Cutting planes from counting electrons and coupling spins: the valence electrons of BSi⁻ at 3.70 Å

BSi⁻, with its nuclei 3.70 Å apart along z. We keep 8 electrons in 8 atom-centred combinations of RHF/cc-pVTZ orbitals, and freeze the other 12. They are 1 = s(B), 2 = s(Si), 3 = px(B), 4 = px(Si), 5 = py(B), 6 = py(Si), 7 = pz(B), 8 = pz(Si).

H = Σ h_pq E_pq + ½ Σ (pq|rs)(E_pq E_rs − δ_qr E_ps), where E_pq = a_p†a_q + b_p†b_q, and a and b annihilate up and down electrons. Our bounds are for this finite model, defined by these rounded integrals, with h_pq = h_qp, (pq|rs) = (qp|rs) = (rs|pq) and all others zero. Repulsion integrals under 3 were replaced by their mean field. All energies are in millihartree.
h11 = −1914, h22 = −2013, h33 = −1640, h44 = −1613, h55 = −1640, h66 = −1613, h77 = −1716, h88 = −1721, h12 = −1, h17 = −98, h18 = 3, h27 = −2, h28 = 89, h34 = 52, h56 = 52, h78 = 24
(11|11) = 464, (11|22) = 140, (11|33) = 432, (11|44) = 142, (11|55) = 432, (11|66) = 142, (11|77) = 457, (11|88) = 149, (22|22) = 402, (22|33) = 140, (22|44) = 341, (22|55) = 140, (22|66) = 341, (22|77) = 148, (22|88) = 372, (33|33) = 433, (33|44) = 143, (33|55) = 390, (33|66) = 141, (33|77) = 412, (33|88) = 149, (44|44) = 323, (44|55) = 141, (44|66) = 289, (44|77) = 148, (44|88) = 311, (55|55) = 433, (55|66) = 143, (55|77) = 412, (55|88) = 149, (66|66) = 323, (66|77) = 148, (66|88) = 311, (77|77) = 486, (77|88) = 160, (88|88) = 378
(13|13) = 90, (15|15) = 90, (17|17) = 95, (24|24) = 71, (26|26) = 71, (28|28) = 81, (34|34) = 3, (35|35) = 22, (37|37) = 24, (46|46) = 17, (48|48) = 20, (56|56) = 3, (57|57) = 24, (68|68) = 20
(11|12) = −3, (11|17) = −4, (11|27) = −9, (11|28) = −26, (11|34) = −18, (11|56) = −18, (11|78) = 4, (22|17) = 22, (22|18) = 7, (22|34) = −10, (22|56) = −10, (33|12) = −3, (33|17) = 5, (33|27) = −7, (33|28) = −25, (33|34) = −17, (33|56) = −15, (33|78) = 3, (44|17) = 20, (44|18) = 5, (44|28) = −4, (44|34) = −7, (44|56) = −6, (55|12) = −3, (55|17) = 5, (55|27) = −7, (55|28) = −25, (55|34) = −15, (55|56) = −17, (55|78) = 3, (66|17) = 20, (66|18) = 5, (66|28) = −4, (66|34) = −6, (66|56) = −7, (77|12) = −3, (77|17) = 9, (77|18) = −3, (77|27) = −9, (77|28) = −30, (77|34) = −16, (77|56) = −16, (77|78) = 3, (88|17) = 26, (88|18) = 6, (88|28) = −5, (88|34) = −7, (88|56) = −7
(12|17) = −3, (12|28) = 3, (13|14) = −6, (13|24) = 5, (13|37) = 4, (13|48) = −3, (15|16) = −6, (15|26) = 5, (15|57) = 4, (15|68) = −3, (17|28) = −8, (17|78) = −4, (23|24) = −4, (24|48) = −3, (25|26) = −4, (26|68) = −3, (28|78) = 5

How far can a lower bound on the energy E of the lowest singlet be raised by linear inequalities that can be derived by hand, with no new matrix conditions? The variational 2-RDM (two-electron reduced density matrix) lower bound, or bootstrap, is a semidefinite program. Its unknowns are the one- and two-body moments (expectation values), and it minimizes ⟨H⟩ under conditions that the true state meets. The moments that it finds, the minimizer, need not be those of any state. They can be taken real, and averaged over spin rotations and the changes of orbitals' signs that leave H unchanged. We start with the sum rules ⟨N⟩ = 8, ⟨E_pq N⟩ = 8⟨E_pq⟩ and ⟨S²⟩ = 0, and with ⟨O†O⟩ ≥ 0 for every O that removes two electrons (the P condition), adds two (Q) or moves one (G). At each step we try several further conditions, and keep the cheapest that gains at least two thirds as much as the best.

For orbital 1, say, n1 = E11, m1 = 2 − n1, q1 = n1 − 1, S1 is its spin, and z1, s1 and d1 project on zero, single and double occupation. A configuration lists the number of electrons in each orbital. The upper bound comes from a trial state, here an equal mixture of the two degenerate lowest singlet eigenvectors, at −7945.212. Its main configurations, with their weights rounded down, are 22110101 15.9%, 22011101 15.9%, 22020110 7.8%, 22010210 7.8%, 22021001 7.3%, 22100201 7.3%. Numbers are computed in floating point unless they are called proved. Proved bounds are rounded outwards. Unproved energies and gains can be off by 1 in their last digit, as we round them so that they add up. Working uses the printed numbers, an expectation value given without working uses the unrounded moments, and a 0 may be a small number rounded.

Step 1. P, Q and G give −8006.849, which leaves a gap of 61.637. We show a few of the moments, rounded, in units of 10⁻³. We mostly pick ones that differ a lot from the trial state's, or that a test below depends on.
moment | meaning | trial state | minimizer
q4 | excess electrons in px(Si) | 17 | −108
q6 | excess electrons in py(Si) | 17 | −108
z1 | s(B) empty | 44 | 140
S1·S5 | spin correlation of s(B) and py(B) | 1 | 59
S3·S6 | spin correlation of px(B) and py(Si) | −30 | −211
S7·S8 | spin correlation of pz(B) and pz(Si) | −2 | −172
E71² | a pair from s(B) to pz(B) | −197 | −322
Against the trial state, the minimizer changes the terms of H that move no electrons by −23.24. Among the others, it saves most on moving a pair from s(B) to pz(B) (−11.83), then a pair from s(B) to px(B) (−10.83), then a pair from s(B) to py(B) (−10.83).

To find the numbered tests, we scan thousands of simple inequalities at the minimizer, and pick a few that it breaks, favouring short ones with a large estimated gain.

(1) X = m2 − q4 − q6 − q8, or 5 less the electrons in s(Si), px(Si), py(Si) and pz(Si), takes integer values, so X² ≥ X.
⟨X⟩ = ⟨m2 − q4 − q6 − q8⟩ = 46 − (−108) − (−108) − (−185) = 447
⟨X²⟩ = ⟨3 + m2 + 2 z2 − s4 − s6 − s8 − 2 m2q4 − 2 m2q6 − 2 m2q8 + 2 q4q6 + 2 q4q8 + 2 q6q8⟩ = 3000 + 46 + 2(17) − 690 − 690 − 657 − 2(7) − 2(7) − 2(37) + 2(−104) + 2(−104) + 2(−104) = 317
⟨½X(X − 1)⟩ = ½(317) − ½(447) = −65, which is impossible. The trial state gives 15.5. Mixing in 65/80.5 ≈ 81% of the trial state would repair it, so alone it can close at most that much of the gap.

(2) The spin of py(B) can couple to s(B) only while that holds one electron, and S1·S5 is −¾ in a singlet and ¼ in a triplet. So S1·S5 ≤ ¼ s1.
⟨¼ s1 − S1·S5⟩ = ¼(54) − 59 = −45.5, which is impossible. The trial state gives 4.9.

(3) The spin of s(B) can't pair fully with px(Si), py(Si) and pz(Si) at once. They have spin j ≤ 3/2, and its product with a spin ½ is at least −(j + 1)/2. So S1·(S4 + S6 + S8) ≥ −(5/4) s1.
⟨(5/4) s1 + S1·S4 + S1·S6 + S1·S8⟩ = (5/4)(54) + (−72) + (−72) + (−65) = −141.5, which is impossible. The trial state gives 7.1.

A condition's cost is its number of Lagrange multipliers: one for an equation or inequality, and r(r + 1)/2 for each spin block with r rows, which makes 6304 for P, Q and G. Its gain is the rise in the bound when we add it and solve again.
condition | cost | gain
(1) alone | 1 | 8.517
(2) alone | 1 | 3.272
(3) alone | 1 | 16.224
(1), (2) and (3) | 3 | 22.908
(2) for every choice of orbitals | 56 | 13.166
We keep (3) alone, and the gap falls to 45.413.

Step 2.
moment | meaning | trial state | minimizer
m1n7 | holes in s(B) times electrons in pz(B) | 111 | 276
q3q4 | excess electrons in px(B) times excess electrons in px(Si) | −172 | −267
S2·S6 | spin correlation of s(Si) and py(Si) | 1 | 9
S3·S6 | spin correlation of px(B) and py(Si) | −30 | −199
E71² | a pair from s(B) to pz(B) | −197 | −272

(4) X = −q3 − q4, or 2 less the electrons in px(B) and px(Si), takes integer values, so X² ≥ X.
⟨X⟩ = ⟨−q3 − q4⟩ = −(−394) − (−64) = 458
⟨X²⟩ = ⟨2 − s3 − s4 + 2 q3q4⟩ = 2000 − 574 − 626 + 2(−267) = 266
⟨½X(X − 1)⟩ = ½(266) − ½(458) = −96, which is impossible. The trial state gives 37. So alone it can close at most 96/133 ≈ 72% of the gap.

(5) The spin of py(Si) can couple to s(Si) only while that holds one electron. So S2·S6 ≤ ¼ s2.
⟨¼ s2 − S2·S6⟩ = ¼(13) − 9 = −5.75, which is impossible. The trial state gives 2.1. So alone it can close at most 5.75/7.85 ≈ 73% of the gap.

(6) An odd number of electrons in s(B), pz(B) and pz(Si) leaves a net spin. With Y = m1 − n7 − q8 and T = S1 + 2 S2 + S7 + S8, Y + 2Tz is odd, so its square is at least 1, and averaging over rotations gives 3Y² + 4T² ≥ 3.
⟨Y²⟩ = ⟨1 + m1 + n7 + 2 z1 + 2 d7 − s8 − 2 m1n7 − 2 m1q8 + 2 n7q8⟩ = 1000 + 234 + 443 + 2(82) + 2(25) − 565 − 2(276) − 2(89) + 2(−215) = 166
⟨T²⟩ = ⟨¾ s1 + 3 s2 + ¾ s7 + ¾ s8 + 4 S1·S2 + 2 S1·S7 + 2 S1·S8 + 4 S2·S7 + 4 S2·S8 + 2 S7·S8⟩ = ¾(69) + 3(13) + ¾(394) + ¾(565) + 4(−4) + 2(10) + 2(−25) + 4(−11) + 4(−2) + 2(−117) = 478
⟨3Y² + 4T² − 3⟩ = 3(166) + 4(478) − 3000 = −590, which is impossible. The trial state gives 499. So alone it can close at most 590/1089 ≈ 54% of the gap.

condition | cost | gain
(4) alone | 1 | 0.133
(5) alone | 1 | 0.274
(6) alone | 1 | 0.337
(1) alone | 1 | 6.684
(4) for every choice of orbitals | 28 | 0.287
(5) for every choice of orbitals | 56 | 0.722
(2) for every choice of orbitals | 56 | 0.722
The last addition has cut the gain of (2) for every choice of orbitals from 13.166 to 0.722. We keep (1) alone, and the gap falls to 38.729.

Step 3.
moment | meaning | trial state | minimizer
z2 | s(Si) empty | 7 | 20
q5q6 | excess electrons in py(B) times excess electrons in py(Si) | −172 | −252
S3·S6 | spin correlation of px(B) and py(Si) | −30 | −185
S7·S8 | spin correlation of pz(B) and pz(Si) | −2 | −119
E81 | an electron from s(B) to pz(Si) | −132 | −263

(7) W = S2·S7 − 3 S2·S6 vanishes unless s(Si) has an unpaired electron. If only orbital 7 has one too, W ≥ −¾, and if only 6 has, W ≥ −¾. If both have, W is −½ in the quartet and ½ ± ½√13 in the doublets. So, rounding down, W ≥ −(11/8) s2.
⟨(11/8) s2 + S2·S7 − 3 S2·S6⟩ = (11/8)(15) + (−12) − 3(10) ≈ −21.4, which is impossible. The trial state gives 6.8. So alone it can close at most 21.4/28.2 ≈ 76% of the gap.

(8) An odd number of electrons in s(B), pz(B) and pz(Si) leaves a net spin. With Y = m1 − n7 − q8 and T = S1 + S7 + S8, Y + 2Tz is odd, so 3Y² + 4T² ≥ 3.
⟨Y²⟩ = ⟨1 + m1 + n7 + 2 z1 + 2 d7 − s8 − 2 m1n7 − 2 m1q8 + 2 n7q8⟩ = 1000 + 236 + 478 + 2(79) + 2(24) − 553 − 2(260) − 2(101) + 2(−240) = 165
⟨T²⟩ = ⟨¾ s1 + ¾ s7 + ¾ s8 + 2 S1·S7 + 2 S1·S8 + 2 S7·S8⟩ = ¾(78) + ¾(430) + ¾(553) + 2(12) + 2(−28) + 2(−119) ≈ 526
⟨3Y² + 4T² − 3⟩ = 3(165) + 4(526) − 3000 = −401, which is impossible. The trial state gives 500. So alone it can close at most 401/901 ≈ 45% of the gap.

(9) X = −q5 − q6, or 2 less the electrons in py(B) and py(Si), takes integer values, so X² ≥ X.
⟨X⟩ = ⟨−q5 − q6⟩ = −(−447) − (−24) = 471
⟨X²⟩ = ⟨2 − s5 − s6 + 2 q5q6⟩ = 2000 − 515 − 675 + 2(−252) = 306
⟨½X(X − 1)⟩ = ½(306) − ½(471) = −82.5, which is impossible. The trial state gives 37. So alone it can close at most 82.5/119.5 ≈ 69% of the gap.

condition | cost | gain
(7) alone | 1 | 0.267
(8) alone | 1 | 0.172
(9) alone | 1 | 0.115
(7), (8) and (9) | 3 | 0.495
(9) for every choice of orbitals | 28 | 0.187
(8) for every choice of orbitals | 56 | 0.179
(5) for every choice of orbitals | 56 | 0.747
(2) for every choice of orbitals | 56 | 0.747
(7) for every choice of orbitals | 336 | 0.605
We keep (5) for every choice of orbitals, and the gap falls to 37.982.

In one more step we solve with 5 conditions, but the one that we would keep narrows the gap by under 1%. We stop without it.

Erdahl's T1 condition is ⟨O†O + OO†⟩ ≥ 0 for any sum O of products of three annihilators. The three-body terms cancel. T2 is like T1, but for products of a creator followed by two annihilators. T2′ extends T2 by letting each of its two squares add its own single annihilators, on any of the same orbitals, to O.
These three additions cost 58, and close 38% of the gap. Leaving out each addition in turn would lose 3.640, 6.709 and 0.747. For comparison, P, Q and G would leave 46.289 with all of T1 at a cost of 15792, or 28.056 with all of T2′ at a cost of 164856. On top of all of T2′, our inequalities would still gain 10.216, so it doesn't imply them all.

For the conditions that we kept, the Lagrange multipliers write H as a constant plus terms with nonnegative expectation values (a sum-of-squares certificate, too long to print). Rounding them and the trial state, checking in exact arithmetic and rounding the result outwards proves −7983.194 ≤ E ≤ −7945.211.
Evaluating the certificate in the trial state shows where the remaining gap is, rounded so as to add up: 10.575 in P, 5.070 in Q, 17.820 in G, 1.174 in (3), 2.893 in (1) and 0.450 in (5) for every choice of orbitals.